20 spin-polarized electrons on Haldane's sphere at 2l = 38 with Coulomb repulsion in graphene's n = 1 level

N = 20 spin-polarized electrons share the 39 orbitals of one Landau level on a sphere, a finite shell with l = 19. That is the value 2l = 2 N − 2 of the composite-fermion liquid ν = 1/2 state. With n_m the number of pairs of angular momentum 2l − m (m odd), and Haldane's pseudopotentials V_m as coefficients,
H = 0.5185 n₁ + 0.3137 n₃ + 0.2434 n₅ + 0.208 n₇ + 0.186 n₉ + 0.1707 n₁₁ + 0.1594 n₁₃ + 0.1507 n₁₅ + 0.1439 n₁₇ + 0.1384 n₁₉ + 0.134 n₂₁ + 0.1304 n₂₃ + 0.1274 n₂₅ + 0.125 n₂₇ + 0.1231 n₂₉ + 0.1217 n₃₁ + 0.1206 n₃₃ + 0.1198 n₃₅ + 0.1194 n₃₇.
These are the rounded values for 1/r (in units of e²/εℓ) in graphene's n = 1 level (equal parts of n = 0 and n = 1), with r the chord in magnetic lengths ℓ and radius √(37/2). There is no neutralizing background. Bound the ground-state energy E.

Bounds are rounded outwards (lower ones down, upper ones up), and the certificate's constant down. Gaps come from the printed numbers.

The 19 numbers n_m ≥ 0 sum to 190. Spread evenly over the pair states they give 40.889, the mean energy of all 6.9×10¹⁰ states. The occupations 100011111100000000111111111000000011110 of the L_z orbitals give E ≤ 39.134. An unrestricted determinant (1 s) gives E ≤ 38.940. Gaps to the best upper bound are given as shares of the 1.949 gained below that mean.

Minimizing ⟨H⟩ over mean n_m, under conditions that every state obeys, bounds E from below. The rank-k density multipole has the square G_k = 20 + 2 Σ R_k(m) n_m ≥ 0, where the 6j symbol in R_k(m) = 39(−1)^m{19 19 38−m; 19 19 k} makes it a polynomial in x = (38 − m)(39 − m)/760 − 1: R₁ = x, R₂ = (2280 x² + 3 x − 760)/1517. The 19 holes form h_m = n_m − (1/39) w_m ≥ 0 pairs in a channel of w_m states, so n₁ ≥ 25/13, n₃ ≥ 71/39, n₅ ≥ 67/39 and so on.
With G₁ alone, the minimum 31.703 has n₁₁ ≈ 125.47 and n₁₃ ≈ 64.53, where R₁ ≈ −0.005, −0.145 and G₁ = 0. Dually, with rounded multipliers, every V_m ≥ 0.1711 + 0.0810 R₁, and Σ R_k n_m ≥ −10, so E ≥ 190·0.1711 − 10·0.0810 ≥ 31.699.
With G₁ and G₂ alone, the minimum 34.406 has n₇ ≈ 99.18, n₉ ≈ 44.05 and n₃₇ ≈ 46.77, where R₂ ≈ −0.360, −0.469, 0.992 and G₁ = G₂ = 0. Dually, again with rounded multipliers, every V_m ≥ 0.1889 + 0.1098 R₁ + 0.0402 R₂, so E ≥ 190·0.1889 − 10·0.1500 ≥ 34.391.
With G₁, …, G₃ alone, the minimum 36.167 has n₃ ≈ 2.19, n₅ ≈ 94.57, n₂₁ ≈ 84.10 and n₂₃ ≈ 9.13, where R₃ ≈ −0.273, −0.447, 0.366, 0.228 and G₁ = G₂ = G₃ = 0.
With G₁, …, G₄ alone, the minimum 37.132 has n₃ ≈ 33.82, n₅ ≈ 43.90, n₁₅ ≈ 24.87, n₁₇ ≈ 67.44 and n₃₇ ≈ 19.97, where R₄ ≈ −0.435, −0.262, 0.124, −0.094, 0.974 and G₁ = G₂ = G₃ = G₄ = 0.
Each row gives the bound, and the multipole that its minimum violates most, both from unrounded n_m.
conditions | E ≥ | gap | worst multipole | time
G_k, k ≤ 1 | 31.703 | 371% | G₂ = −166 | 1 ms
G_k, k ≤ 2 | 34.406 | 233% | G₃ = −168 | 2 ms
G_k, k ≤ 3 | 36.167 | 142% | G₄ = −108 | 3 ms
G_k, k ≤ 4 | 37.132 | 93% | G₅ = −85 | 4 ms
G_k, k ≤ 5 | 37.467 | 76% | G₆ = −48 | 5 ms
G_k, k ≤ 6 | 37.584 | 70% | G₁₅ = −54 | 7 ms
G_k, k ≤ 8 | 37.605 | 68% | G₂₅ = −31 | 10 ms
G_k, k ≤ 10 | 37.605 | 68% | G₁₃ = −33 | 10 ms
G_k, k ≤ 12 | 37.607 | 68% | G₂₅ = −24 | 20 ms
G_k, k ≤ 16 | 37.709 | 63% | G₁₇ = −15 | 30 ms
G_k, k ≤ 20 | 37.732 | 62% | G₃₅ = −3.2 | 90 ms
G_k, k ≤ 28 | 37.732 | 62% | G₃₅ = −3.3 | 0.2 s
G_k, k ≤ 38 | 37.733 | 62% | all ≥ 0 | 0.2 s
all G_k, holes | 37.733 | 62% | all ≥ 0 | 0.2 s
Onsager's choice, subtracting the potential's own multipole expansion, gives 37.594 (gap 69%).

A rounded certificate for the full linear program subtracts
0.10319 G₁ + 0.08097 G₂ + 0.05472 G₃ + 0.03046 G₄ + 0.0129 G₅ + 0.00326 G₆ + 0.00111 G₁₂ + 0.00382 G₁₃ + 0.00612 G₁₄ + 0.0072 G₁₅ + 0.006 G₁₆ + 0.0037 G₁₇ + 0.00115 G₁₈ + 0.00027 G₃₅ + 0.00037 h₁₉ + 0.00033 h₂₉ + 0.00039 h₃₁ + 0.00009 h₃₃
from H, leaving the constant −6.296694 and pair energies ≥ 0.231726. So E ≥ 190·0.231726 − 6.296694 ≥ 37.731. The best trial state's excess of 1.209 over that sits, by unrounded values, in G₃ (22%), G₄ (18%), G₂ (18%), G₅ (10%), G₁ (8%) and G₁₅ (5%), with the other 19% in smaller terms. The unrounded certificate, which isn't printed, proves the stronger 37.733.

For cubic O, O†O + OO† has no three-body part, so it constrains the n_m too. Its positivity for O = a†a†a† (T1: 53 blocks up to 7×7, 0.2 s) gives 38.088 (gap 44%). Adding O = a†a†a (T2: 57 blocks up to 19×19, 0.7 s) gives 38.263 (gap 35%). In all, 38.263 ≤ E ≤ 38.940, with the lower bound from the run with T2, whose own certificate isn't printed.

The mean n_m for m ≤ 19 at each optimum, and the structure factor from all the unrounded n_m (uncertified):
m | x | spread evenly | linear program | + T1, T2 | best trial
1 | 0.85 | 19.23 | 3.01 | 7.91 | 11.94
3 | 0.66 | 18.21 | 41.05 | 28.79 | 22.75
5 | 0.48 | 17.18 | 13.58 | 17.94 | 18.75
7 | 0.31 | 16.15 | 1.98 | 11.77 | 13.79
9 | 0.14 | 15.13 | 16.45 | 13.47 | 13.93
11 | −0.01 | 14.10 | 18.50 | 16.24 | 15.44
13 | −0.14 | 13.08 | 26.92 | 15.93 | 15.22
15 | −0.27 | 12.05 | 8.40 | 13.68 | 13.24
17 | −0.39 | 11.03 | 6.56 | 10.72 | 10.82
19 | −0.50 | 10.00 | 1.00 | 8.71 | 9.12
G_k/20 for k = 1, …, 12, linear program: 0, 0, 0, 0, 0, 0, 1.72, 3.87, 0.40, 1.29, 0.49, 0.
+ T1, T2: 0.00, 0.03, 0.08, 0.17, 0.30, 0.56, 1.72, 1.42, 1.05, 0.78, 0.58, 0.43.
Best trial: 0.05, 0.13, 0.24, 0.36, 0.47, 0.59, 1.25, 1.02, 0.73, 0.66, 0.59, 0.53.

Adding ⟨H⟩ ≤ 38.941 (just above the upper bound) and extremizing each quantity proves that every ground state has 7.84 ≤ ⟨n₁⟩ ≤ 14.96, 10.09 ≤ ⟨n₃⟩ ≤ 30.46, 2.05 ≤ ⟨G₇⟩ ≤ 47.57 and G₁ ≤ 6.88. As L(L + 1) = 380 G₁, its angular momentum is L ≤ 50, out of a possible 190.